Sturmian bounds for H₅⁴⁺ as a piece of the face-centred cubic lattice

Nuclei 1–5, each of charge 1, are fixed at (0,0,0), (0,1,1), (0,2,0), (1,0,1) and (2,1,1), in units of 2/√2. An electron in ℝ³, at distances r₁, …, r₅ from them, has H = −½Δ − 1/r₁ − … − 1/r₅ in atomic units. We enclose its ground energy E.

Bounds are rounded outwards (lower ones down, upper ones up), and the ratios Mv/v up for E's lower bound and down for its upper one. Gaps and percentages of −E come from the printed bounds.

The point group is C₁, and no two sites are equivalent. The table gives the distances Rᵢⱼ, the potential of the other charges Zⱼ, and ⟨H⟩ (rounded up) in each nucleus's own 1s orbital. Distances, overlaps and matrices are shown rounded, but used unrounded.
site | to 1 | to 2 | to 3 | to 4 | to 5 | Σ Zⱼ/Rᵢⱼ | 1s energy
1 | 0 | 2 | 2.83 | 2 | 3.46 | 1.64 | −2.08
2 | 2 | 0 | 2 | 2 | 2.83 | 1.85 | −2.26
3 | 2.83 | 2 | 0 | 3.46 | 3.46 | 1.43 | −1.89
4 | 2 | 2 | 3.46 | 0 | 2 | 1.79 | −2.20
5 | 3.46 | 2.83 | 3.46 | 2 | 0 | 1.43 | −1.89
Site 2 gives E ≤ −2.26, and merging all 5 units of charge gives E ≥ −12.5.

In the inner product of −½Δ + k²/2, k/rᵢ = Σₙ Pᵢₙ/n, where Pᵢₙ projects on the n² Sturmians of shell n about site i (hydrogen orbitals, all with exponent k). So H ≥ −k²/2 exactly when K = Σ ZᵢPᵢₙ/n is at most k (Birman–Schwinger). Past shell N, replacing 1/n by 1/(N+1) raises K and gives a lower bound on E, while replacing it by 0 gives an upper bound. As Σₙ Pᵢₙ = 1, either leaves a finite matrix.

For N = 1, K ≤ 2.5 + ½Σ ZᵢPᵢ₁, and that sum's nonzero eigenvalues are those of Mᵢⱼ = S(Rᵢⱼ)Zⱼ, with the overlap S(R) = (1+kR)e^(−kR). For a positive v, the top one lies between the least and greatest (Mv)ᵢ/vᵢ (Collatz–Wielandt). At k = 3.05, S(2) = 0.016, S(2.83) = 0.0017 and the rest are under 0.0005. Here are M and a v:
M | 1 | 2 | 3 | 4 | 5 | v | Mv/v
1 | 1 | 0.016 | 0.002 | 0.016 | <0.001 | 1 | 1.034
2 | 0.016 | 1 | 0.016 | 0.016 | 0.002 | 1 | 1.050
3 | 0.002 | 0.016 | 1 | <0.001 | <0.001 | 1 | 1.019
4 | 0.016 | 0.016 | <0.001 | 1 | 0.016 | 1 | 1.049
5 | <0.001 | 0.002 | <0.001 | 0.016 | 1 | 1 | 1.019
So K ≤ 2.5 + 1.050/2 ≤ 3.05, and E ≥ −4.65125.
For the upper bound, K ≥ Σ ZᵢPᵢ₁. At k = 1.5, S(2) = 0.199, S(2.83) = 0.075 and S(3.46) = 0.034. Here are M and a v:
M | 1 | 2 | 3 | 4 | 5 | v | Mv/v
1 | 1 | 0.199 | 0.075 | 0.199 | 0.034 | 6 | 1.537
2 | 0.199 | 1 | 0.199 | 0.199 | 0.075 | 7 | 1.526
3 | 0.075 | 0.199 | 1 | 0.034 | 0.034 | 4 | 1.555
4 | 0.199 | 0.199 | 0.034 | 1 | 0.199 | 7 | 1.503
5 | 0.034 | 0.075 | 0.034 | 0.199 | 1 | 4 | 1.566
So K reaches 1.503 ≥ 1.5, and E ≤ −1.125.

More shells, with k tuned, give these bounds in interval arithmetic.
N | functions | tail 5/(N+1) | lower | upper | gap/(−E) | time
1 | 5 | 5/2 | −4.56 | −1.14 | 135% | 40 ms
2 | 25 | 5/3 | −3.00 | −1.71 | 51% | 30 ms
3 | 70 | 5/4 | −2.65 | −2.18 | 19% | 40 ms
4 | 150 | 1 | −2.58 | −2.43 | 5.9% | 60 ms
6 | 455 | 5/7 | −2.549 | −2.518 | 1.2% | 0.3 s
8 | 1020 | 5/9 | −2.543 | −2.528 | 0.59% | 1.5 s
10 | 1925 | 5/11 | −2.5399 | −2.5325 | 0.29% | 5.2 s
From N = 6 to 10 the gap falls like N^−2.8. The upper bound passes site 2's −2.26 by N = 4. An uncertified Ritz calculation in 251 Gaussians gives −2.5372.

A cut only misprices the weight beyond it. Here, uncertified, are the N = 10 trial state's weights ⟨Pᵢₙ⟩ in percent, the Gaussians' ⟨1/rᵢ⟩ = −∂E/∂Zᵢ, and the same derivative of the N = 2 lower bound.
site | n=1 | 2 | 3 | 4 | 5 | 6 | n>6 | ⟨1/rᵢ⟩ | at N=2
1 | 16.3 | 29.5 | 34.3 | 15.0 | 1.7 | 1.1 | 2.1 | 0.662 | 1.03
2 | 33.2 | 35.4 | 22.3 | 6.0 | 1.2 | 0.6 | 1.3 | 0.850 | 1.18
3 | 4.2 | 12.8 | 28.9 | 31.9 | 14.3 | 3.3 | 4.6 | 0.451 | 0.773
4 | 25.5 | 32.7 | 27.2 | 10.3 | 1.8 | 0.9 | 1.6 | 0.764 | 1.15
5 | 4.0 | 12.3 | 28.3 | 32.6 | 15.4 | 3.0 | 4.4 | 0.446 | 0.773
So ⟨−½Δ⟩ ≈ −2.537 + 0.662 + 0.850 + 0.451 + 0.764 + 0.446 ≈ 0.64. Cutting only some sites from 6 shells to 2 drops the lower bound from −2.549 to −2.658 for {3} (4.3% of −E), −2.658 for {5} (4.3%), −2.589 for {1} (1.6%), −2.581 for {4} (1.3%) and −2.571 for {2} (0.87%).

Changing the charge of {5}, at N = 6:
charge | E
0.25 | [−2.242, −2.217]
0.5 | [−2.339, −2.313]
0.75 | [−2.441, −2.413]
1 | [−2.549, −2.518]
1.25 | [−2.671, −2.635]
1.5 | [−2.841, −2.774]
E is concave in it, with slope −⟨1/r₅⟩. So the chords from 1 to 0.25 and 1.25 prove 0.36 ≤ ⟨1/r₅⟩ ≤ 0.612.